The anatomy of a DQG certificate for CrO₄²⁻, (10e, 10o)

The model geometry is Td, with these bond lengths in Å: each Cr–O 1.65. H is the Coulomb Hamiltonian of 10 electrons in the 10 natural orbitals of a ¹A₁ CASSCF/cc-pVDZ solution, with 24 inner orbitals (11 a₁, 1 a₂, 6 b₁, 6 b₂) kept full. This finite model is defined by its integrals in double precision, and its lower bounds say nothing about the continuum.

Orbitals (C2v labels; main atomic weights):
1 (a₁): π(Cr–O1, Cr–O2); O1/O2 2p 64%, Cr 3d 27%
2 (b₁): π(Cr–O1, Cr–O2); O1/O2 2p 70%, Cr 3d 25%
3 (a₁): σ(Cr–O1, Cr–O2); O1/O2 2p 68%, Cr 3d 29%
4 (a₂): π(Cr–O1, Cr–O2); O1/O2 2p 70%, Cr 3d 30%
5 (b₂): σ(Cr–O1, Cr–O2); O1/O2 2p 63%, Cr 3d 36%
6 (b₂): σ*(Cr–O1, Cr–O2); Cr 3d 52%, O1/O2 2p 33%
7 (a₂): π*(Cr–O); Cr 3d 61%, O1/O2 2p 26%
8 (a₁): σ*(Cr–O); Cr 3d 51%, O1/O2 2p 23%, non-valence 10%
9 (b₁): σ*(Cr–O3, Cr–O4); Cr 3d 51%, O3/O4 2p 23%
10 (a₁): π*(Cr–O); Cr 3d 63%, O1/O2 2p 15%

The determinant Φ with occupations |2222200000⟩ lies at −1342.3894 hartree. E is H's lowest singlet eigenvalue, in millihartree (mEh) from there, and −E will be called the correlation energy. Which spin and symmetry blocks of the D, Q and G conditions carry the lower bound, and which squares hold its slack?

Energy bounds are rounded outwards (lower ones down, upper ones up). The gaps and percentages that follow come from the printed numbers, except the channels' shares in Φ and Ψ, which are rounded to add up to 100%.

⟨H⟩ is linear in the one- and two-electron density matrices (the moments), so its minimum under conditions that every state obeys is a lower bound, here certified in interval arithmetic. The minimizing moments are called the optimum. With annihilators a, occupations n = a†a and their total N, ⟨B†B⟩ ≥ 0 for any linear combination B of monomials aa (D), a†a† (Q) or a†a (G). For aaa (T1) or a†aa (T2), the three-electron terms cancel in ⟨B†B + BB†⟩ ≥ 0. T2′ is ⟨B†B + CC†⟩ ≥ 0, where C is of type a†aa and B adds single annihilators to it. The moments are spin-invariant, and obey the sum rules ⟨X(N − 10)⟩ = ⟨XS_z⟩ = 0 for X = 1 or a†a. So the 10 electrons form 15 singlet and 30 triplet pairs, as do the 10 holes. The singlet operators are P(p,q) = (a_p↑a_q↓ + a_q↑a_p↓)/√2, P(p,p) = a_p↑a_p↓ and C(p,q) = (a†_p↑a_q↑ + a†_p↓a_q↓)/√2, and the triplets are represented by R(p,q) = a_p↑a_q↑ and M(p,q) = a†_p↑a_q↓. Each condition thus splits into a singlet and a triplet channel, which are matrices with a row for each operator.

Full CI (4,956 ¹A₁ functions) gives a state Ψ with the leading weights |2222200000⟩ 0.826, |2212110100⟩ 0.013, |2221111000⟩ 0.012, |2211201100⟩ 0.012, |2121201010⟩ 0.012, |2220202000⟩ 0.0088 and occupations 1.952, 1.930, 1.917, 1.909, 1.909, 0.101, 0.100, 0.076, 0.061, 0.045. Ψ proves E ≤ −293.17 and is numerically exact, so a lower bound's gap to that is its own slack. DQG gives E ≥ −315.0 in 0.4 s, a gap of 21.83 mEh, or 7.4% of the correlation energy.

The multipliers found write H − L = Σ w B†B, with L the bound and w ≥ 0 in mEh, up to the sum rules and the spin average. So in Φ the squares add up to −L = 315 mEh. These are the largest, with the leading terms of each normalized B (all such details are uncertified).
block | terms of B that annihilate Φ | its other terms | w | ⟨B†B⟩ in Φ | product
G singlet A₁ | 0.42 C(5,6) − 0.38 C(3,8) − 0.33 C(4,7) + … | 0.18 C(6,5) − 0.18 C(7,4) − 0.15 C(8,3) − 0.14 C(10,1) + 0.14 C(9,2) + … | 1704 | 0.13 | 222
G singlet B₂ | 0.38 C(3,6) + 0.32 C(2,4) − 0.32 C(5,8) + … | −0.10 C(7,2) + 0.09 C(6,3) + 0.08 C(9,4) − 0.08 C(8,5) − 0.03 C(6,1) + … | 1230 | 0.031 | 38.1
G triplet A₁ | 0.48 M(5,6) − 0.46 M(3,8) + 0.40 M(2,9) + … | −0.11 M(6,5) + 0.09 M(7,4) + 0.09 M(8,3) − 0.08 M(9,2) + 0.05 M(10,1) + … | 369 | 0.039 | 14.4
That is 87% of the sum.

In Ψ they add up to the gap, and the bound would be exact if every B annihilated Ψ. These are the largest there.
block | terms of B that annihilate Φ | its other terms | w | ⟨B†B⟩ in Ψ | product
G singlet A₁ | 0.42 C(5,6) − 0.38 C(3,8) − 0.33 C(4,7) + … | 0.18 C(6,5) − 0.18 C(7,4) − 0.15 C(8,3) − 0.14 C(10,1) + 0.14 C(9,2) + … | 1704 | 0.0026 | 4.43
G singlet B₂ | 0.38 C(3,6) + 0.32 C(2,4) − 0.32 C(5,8) + … | −0.10 C(7,2) + 0.09 C(6,3) + 0.08 C(9,4) − 0.08 C(8,5) − 0.03 C(6,1) + … | 1230 | 0.0027 | 3.32
G triplet A₁ | 0.48 M(5,6) − 0.46 M(3,8) + 0.40 M(2,9) + … | −0.11 M(6,5) + 0.09 M(7,4) + 0.09 M(8,3) − 0.08 M(9,2) + 0.05 M(10,1) + … | 369 | 0.0022 | 0.812
G singlet B₂ | 0.49 C(6,8) + 0.37 C(4,9) − 0.36 C(5,3) + … | 0.09 C(6,3) − 0.08 C(7,2) − 0.07 C(8,5) + 0.07 C(9,4) − 0.02 C(6,1) + … | 152 | 0.0047 | 0.714
That is 42% of the sum.

Each channel's share of those two sums, over all its squares before rounding, and the bound without it:
channel | rows | in Φ | in Ψ | E ≥ without it | factor on the gap
D singlet | 55 | 3% | 7% | −323.8 | ×1.40
D triplet | 45 | < 1% | 3% | −316.0 | ×1.05
Q singlet | 55 | 3% | 4% | −319.1 | ×1.19
Q triplet | 45 | 1% | 4% | −316.0 | ×1.05
G singlet | 100 | 86% | 71% | −2820 | ×116
G triplet | 100 | 7% | 11% | −327.5 | ×1.57

Without the G singlet, the optimum violates G, for example on orbitals 3, 5 [σ(Cr–O1, Cr–O2)], 6 [σ*(Cr–O1, Cr–O2)] and 8 [σ*(Cr–O)]. Take B₁ = a†₆↓a₅↓, B₂ = a†₈↓a₃↓ and B₃ = a†₅↑a₆↑.
rounded mean of | Ψ | optimum
B₁†B₁ = n₅↓(1−n₆↓) = n₅↓ − n₅↓n₆↓ | 0.939 | 0.700
B₂†B₂ = n₃↓(1−n₈↓) = n₃↓ − n₃↓n₈↓ | 0.947 | 0.688
B₃†B₃ = (1−n₅↑)n₆↑ = n₆↑ − n₅↑n₆↑ | 0.035 | 0.300
B₁†B₂ = a†₅↓a₆↓a†₈↓a₃↓ = −a†₅↓a†₈↓a₆↓a₃↓ | −0.027 | −0.033
B₁†B₃ = a†₅↓a₆↓a†₅↑a₆↑ = a†₅↑a†₅↓a₆↓a₆↑ | −0.096 | −0.430
B₂†B₃ = a†₃↓a₈↓a†₅↑a₆↑ = −a†₃↓a†₅↑a₈↓a₆↑ | 0.067 | 0.408
For B = B₁ − B₂ + 2B₃, the last column gives ⟨B†B⟩ = 0.700 + 0.688 + 4×0.300 + 2×0.033 − 4×0.430 − 4×0.408 = −0.698, against 1.428 in Ψ.

Without the G triplet, the optimum violates G, for example on orbitals 3, 5 [σ(Cr–O1, Cr–O2)], 6 [σ*(Cr–O1, Cr–O2)] and 8 [σ*(Cr–O)]. Take B₁ = a†₅↑a₃↓, B₂ = a†₆↑a₈↓ and B₃ = a†₃↑a₅↓.
rounded mean of | Ψ | optimum
B₁†B₁ = n₃↓(1−n₅↑) = n₃↓ − n₃↓n₅↑ | 0.035 | 0.024
B₂†B₂ = (1−n₆↑)n₈↓ = n₈↓ − n₆↑n₈↓ | 0.027 | 0.020
B₃†B₃ = (1−n₃↑)n₅↓ = n₅↓ − n₃↑n₅↓ | 0.031 | 0.019
B₁†B₂ = a†₃↓a₅↑a†₆↑a₈↓ = a†₃↓a†₆↑a₈↓a₅↑ | 0.017 | 0.024
B₁†B₃ = a†₃↓a₅↑a†₃↑a₅↓ = −a†₃↑a†₃↓a₅↓a₅↑ | −0.009 | −0.008
B₂†B₃ = a†₈↓a₆↑a†₃↑a₅↓ = a†₃↑a†₈↓a₆↑a₅↓ | 0.004 | 0.009
For B = B₁ − B₂ + B₃, the last column gives ⟨B†B⟩ = 0.024 + 0.020 + 0.019 − 2×0.024 − 2×0.008 − 2×0.009 = −0.019, against 0.033 in Ψ.

Without the D singlet, the optimum violates D, for example on orbitals 2 [π(Cr–O1, Cr–O2)] and 9 [σ*(Cr–O3, Cr–O4)]. Take B₁ = a₂↓a₂↑ and B₂ = a₉↓a₉↑.
rounded mean of | Ψ | optimum
B₁†B₁ = n₂↑n₂↓ | 0.938 | 0.931
B₂†B₂ = n₉↑n₉↓ | 0.007 | −0.002
B₁†B₂ = a†₂↑a†₂↓a₉↓a₉↑ | −0.061 | −0.090
The last column's −0.002 for B₂ is already impossible, and the cross term makes it worse. For B = B₁ + 7B₂, ⟨B†B⟩ = 0.931 − 49×0.002 − 14×0.090 = −0.427, against 0.427 in Ψ.

Without the Q singlet, the optimum violates Q, for example on orbitals 2, 4 [π(Cr–O1, Cr–O2)] and 7 [π*(Cr–O)]. Take B₁ = a†₇↑a†₇↓, B₂ = a†₄↑a†₄↓ and B₃ = a†₂↑a†₂↓.
rounded mean of | Ψ | optimum
B₁†B₁ = (1−n₇↑)(1−n₇↓) = 1 − n₇↑ − n₇↓ + n₇↑n₇↓ | 0.917 | 0.912
B₂†B₂ = (1−n₄↑)(1−n₄↓) = 1 − n₄↑ − n₄↓ + n₄↑n₄↓ | 0.014 | 0.014
B₃†B₃ = (1−n₂↑)(1−n₂↓) = 1 − n₂↑ − n₂↓ + n₂↑n₂↓ | 0.008 | 0.004
B₁†B₂ = a₇↓a₇↑a†₄↑a†₄↓ = a†₄↑a†₄↓a₇↓a₇↑ | −0.096 | −0.126
B₁†B₃ = a₇↓a₇↑a†₂↑a†₂↓ = a†₂↑a†₂↓a₇↓a₇↑ | −0.047 | −0.067
B₂†B₃ = a₄↓a₄↑a†₂↑a†₂↓ = a†₂↑a†₂↓a₄↓a₄↑ | 0.008 | −0.006
For B = B₁ + 4B₂ + 4B₃, the last column gives ⟨B†B⟩ = 0.912 + 16×0.014 + 16×0.004 − 8×0.126 − 8×0.067 − 32×0.006 = −0.536, against 0.381 in Ψ.

Without the D triplet, the optimum violates D, for example on orbitals 3 [σ(Cr–O1, Cr–O2)], 4 [π(Cr–O1, Cr–O2)], 7 [π*(Cr–O)] and 8 [σ*(Cr–O)]. Take B₁ = a₄↑a₃↑ and B₂ = a₈↑a₇↑.
rounded mean of | Ψ | optimum
B₁†B₁ = n₃↑n₄↑ | 0.9199 | 0.9070
B₂†B₂ = n₇↑n₈↑ | 0.0068 | 0.0026
B₁†B₂ = a†₃↑a†₄↑a₈↑a₇↑ | 0.0494 | 0.0633
In the last column the cross term's size exceeds the Cauchy–Schwarz limit √(0.9070×0.0026) = 0.0486. For B = B₁ − 11B₂, ⟨B†B⟩ = 0.9070 + 121×0.0026 − 22×0.0633 = −0.1710, against 0.6559 in Ψ.

Dropping a single symmetry block of G gives these lower bounds, and factors on the gap.
symmetry | rows | singlet | triplet
A₁ | 28 | −2819 (×116) | −324.9 (×1.45)
A₂ | 24 | −323.0 (×1.37) | −315.5 (×1.02)
B₁ | 24 | −324.0 (×1.41) | −315.3 (×1.01)
B₂ | 24 | −616 (×14.8) | −320.7 (×1.26)

Adding three-index channels to DQG, one at a time:
added | rows | E ≥ | gap closed | seconds
T1 doublet | 330 | −309.62 | 25% | 1.5
T1 quartet | 120 | −313.2 | 8.2% | 1.1
T2′ doublet | 1010 | −297.17 | 82% | 7.8
T2′ quartet | 450 | −309.73 | 24% | 1.6
all four | 1910 | −297.17 | 82% | 11